Grand potential of free fermions on the stacked trellis lattice with two types of bond at T = 1

The infinite stacked trellis lattice has sites A and B in each cell (r₁,r₂,r₃). With a bare letter meaning cell 0, the bonds of type 1 are the translates of A–A(1,0,0), A–B, A–B(−1,0,0), A–B(0,−1,0) and B–B(1,0,0); those of type 2 are the translates of A–A(0,0,1) and B–B(0,0,1). Spinless fermions hop with the one-particle matrix h, whose elements are −1 on type 1 and −2 on type 2, with site energies 1 on A and −1 on B measured from the chemical potential. With Boltzmann's constant 1, bound W = −T ln 2 − Ω, where Ω is the grand potential per site.

Bounds are rounded outwards (lower ones down, upper ones up), and the gaps between them come from the printed numbers.

Over h's eigenvalues ε, Ω = ⟨ε⟩/2 − T⟨ln 2cosh(ε/2T)⟩. So W is the mean of g(x) = ln cosh((1/2)√x) over the spectrum of x = h². As a sum of T ln(1 + x/ν²) over Matsubara frequencies ν, g has derivatives of alternating sign. The largest absolute row sum of h is 10, so x ≤ 100.

Summing the squares in a row of hᵏ gives the diagonal of h²ᵏ.
At A, h²: 2×2² + 6×1² = 14; h⁴: 14² + 14×4² + 6×2² + 8×1² = 452; h⁶: 2×60² + 2×38² + 3×36² + 28² + 24×12² + 2×8² + 16×6² + 2×4² + 8×3² + 7×2² + 6×1² = 19058.
At B, h²: 2×2² + 6×1² = 14; h⁴: 14² + 14×4² + 2×3² + 6×2² + 6×1² = 468; h⁶: 2×60² + 3×40² + 3×36² + 4×18² + 24×12² + 2×8² + 14×6² + 6×4² + 8×3² + 3×2² + 6×1² = 21458.

For k = 0, 1, …, the moments mₖ = ⟨xᵏ⟩ begin 1, 14, 460, 20258, 1039032, 58645144, 3542458786, 225291910214. The means of (100 − x)xᵏ begin 86, 940, 25742, 986768, 45258056, 2322055614.

A Gauss, Radau or Lobatto rule replaces the spectrum by a few weighted nodes with the same moments up to order K, fixing none, one or both ends of x's range as nodes. The others are the roots of a polynomial that is orthogonal under the weight which vanishes at those ends. The rule integrates a Hermite interpolant of g, whose remainder has one sign, so rules with a node at 0 give lower bounds and the others upper bounds.
K = 1: Lobatto gives (43/50) g(0) + (7/50) g(100), so W ≥ 0.602.
   Gauss gives g(14), so W ≤ 1.202.
K = 2: Radau gives (66/115) g(0) + (49/115) g(230/7), so W ≥ 0.927.
   Radau gives 0.96554 g(470/43) + (66/1915) g(100) ≈ 0.96158 + 0.14844, so W ≤ 1.111.
K = 3: Lobatto gives 0.5167 g(0) + 0.4727 g(27.39) + 0.01055 g(100) ≈ 0 + 0.912 + 0.045, so W ≥ 0.957.
   Gauss, from the roots of 44x² − 2303x + 12002, gives 0.79975 g(5.8697) + 0.20025 g(46.471) ≈ 0.4824 + 0.5440, so W ≤ 1.027.
K = 4: Radau, from the roots of 18003x² − 1306942x + 16892039, gives 0.40707 g(0) + 0.489595 g(16.824) + 0.103335 g(55.772) ≈ 0 + 0.673 + 0.314, so W ≥ 0.987.
   Radau, from the roots of 332553x² − 15166142x + 66227839, gives 0.7518 g(4.891) + 0.24453 g(40.714) + 0.003667 g(100) ≈ 0.3884 + 0.6111 + 0.0158, so W ≤ 1.016.

Gaps are relative to the last row's midpoint, W ≈ 0.999, and some odd K are skipped.
K | W ≥ | W ≤ | gap/W
5 | 0.991 | 1.005 | 1.4%
6 | 0.9963 | 1.0019 | 0.56%
7 | 0.9971 | 0.9997 | 0.26%
8 | 0.9981 | 0.9993 | 0.12%
10 | 0.99851 | 0.99876 | 0.025%
12 | 0.998594 | 0.998650 | 0.0056%
14 | 0.998612 | 0.998626 | 0.0014%
These rules and 14 exact moments took 0.3 s. The high-temperature series begins 7/4 − 115/48 + 10129/1440 − 245327/8960 ≈ −20.99, with growing terms. Over a range of T, K = 8 gives:
T | W ≥ | W ≤
4 | 0.405627 | 0.405628
2 | 0.692002 | 0.692010
1 | 0.9981 | 0.9993
1/2 | 1.224 | 1.241
1/4 | 1.351 | 1.398

Now reverse the hopping's sign on the A–A(0,0,1) bonds.
At A, h²: 2×2² + 6×1² = 14; h⁴: 14² + 8×4² + 6×2² + 8×1² = 356; h⁶: 2×48² + 2×38² + 28² + 3×20² + 6×12² + 4×10² + 2×8² + 4×6² + 14×4² + 8×3² + 15×2² + 6×1² = 11378.
At B, h²: 2×2² + 6×1² = 14; h⁴: 14² + 8×4² + 2×3² + 6×2² + 6×1² = 372; h⁶: 2×48² + 3×40² + 3×20² + 4×14² + 6×12² + 2×8² + 6×6² + 18×4² + 8×3² + 11×2² + 6×1² = 13010.
The moments become 1, 14, 364, 12194, 471480, 19930264, …, first differing at m₂. With the same K for both models, it takes K = 4 to prove that this lowers Ω, by W ≥ 1.050 against the old bound, W ≤ 1.016.